Building the Kantorovich potential of three electrons on 6 sites of a honeycomb lattice

A finite lattice model has three electrons, at most one per site. Along two unit vectors at 60°, the sites are A (1,0), B (2,0), C (0,1), D (2,1), E (3,1), F (0,2):

   A B
  C   D E
   F

The softened Coulomb pair energy 120/√(r² + 2) is rounded to w = 69, 54, 49, 40, 36 at squared distances r² = 1, 3, 4, 7, 9. The mean occupations are ρ = A 0.55, B 0.35, C 0.75, D 0.35, E 0.25, F 0.75. A plan is a mixture of configurations (lists of occupied sites) with these means, and V is the least mean repulsion of any plan. No quantum state with these occupations has less.

The pair energies are
   B  C  D  E  F
A 69 69 54 40 54
B    54 69 54 49
C       49 36 69
D          69 54
E             40

Given any potential u on the sites, call a configuration's repulsion minus its sum of u its net energy. If c is the lowest of the 20 net energies, averaging gives V ≥ c + Σ u_i ρ_i. Start from the Fermi–Amaldi potential, 2/3 of Σ_{j≠i} w_ij ρ_j, rounded: u = A 97, B 102, C 90, D 99, E 81, F 85. The lowest are AEF, BCE, with c = 134 − 97 − 81 − 85 = −129, so V ≥ −129 + 275.2 = 146.2.

If every lowest configuration has at most k electrons in a set S, but ρ(S) > k, raising u on S by δ gains δ(ρ(S) − k), until a fuller configuration ties. Each step scans many sets for an S with a large gain. It lists the configurations that are lowest, then one that ties with them soonest and its present net energy.
1. S = CF has ρ = 1.5 but gets 1 from AEF, BCE. CEF has 2 there, at 145 − 90 − 81 − 85 = −111, so δ = 18. Now u = (97, 102, 108, 99, 81, 103), c = −147, V ≥ 155.2.
2. S = ABCDF has ρ = 2.75 but gets 2 from AEF, BCE, CEF. BCF has 3 there, at 172 − 102 − 108 − 103 = −141, so δ = 6. Now u = (103, 108, 114, 105, 81, 109), c = −159, V ≥ 159.7.
3. S = ACD has ρ = 1.65 but gets 1 from AEF, BCE, BCF, CEF. CDF has 2 there, at 172 − 114 − 105 − 109 = −156, so δ = 3. Now u = (106, 108, 117, 108, 81, 109), c = −162, V ≥ 161.65.
4. S = ACF has ρ = 2.05 but gets at most 2 from AEF, BCE, BCF, CDF, CEF. ACF has 3 there, at 192 − 106 − 117 − 109 = −140, so δ = 22. Now u = (128, 108, 139, 108, 81, 131), c = −206, V ≥ 162.75.
5. S = ABCDE has ρ = 2.25 but gets 2 from ACF, AEF, BCF, CDF, CEF. ACD has 3 there, at 172 − 128 − 139 − 108 = −203, so δ = 3. Now u = (131, 111, 142, 111, 84, 131), c = −212, V ≥ 163.5.

The lowest configurations can now be mixed into ρ, and such a plan attains the bound:
probability | configuration | repulsion | sum of u
0.35 | BCF | 54 + 49 + 69 = 172 | 384
0.25 | ACD | 69 + 54 + 49 = 172 | 384
0.25 | AEF | 40 + 54 + 40 = 134 | 346
0.1 | CDF | 49 + 69 + 54 = 172 | 384
0.05 | ACF | 69 + 54 + 69 = 192 | 404
Hence V = 0.35·172 + 0.25·172 + 0.25·134 + 0.1·172 + 0.05·192 = 163.5, which is 42.77 below the mean field, Σ_{i<j} w_ij ρ_i ρ_j ≈ 206.27. Relative to that 42.77, the gap was 40% initially, 19% after step 1, 4.3% after step 3 and 1.8% after step 4.

Other starting points would have given:
trial potential | u, rounded | lowest | V ≥ | gap
zero | 0, 0, 0, 0, 0, 0 | AEF | 134 | 69%
the Hartree potential Σ_{j≠i} w_ij ρ_j | 145, 153, 135, 148, 122, 128 | BCE | 146.85 | 39%
the potential of ρ less the one unit of charge nearest the site (its own first) | 114, 108, 118, 104, 77, 110 | AEF | 160.15 | 7.8%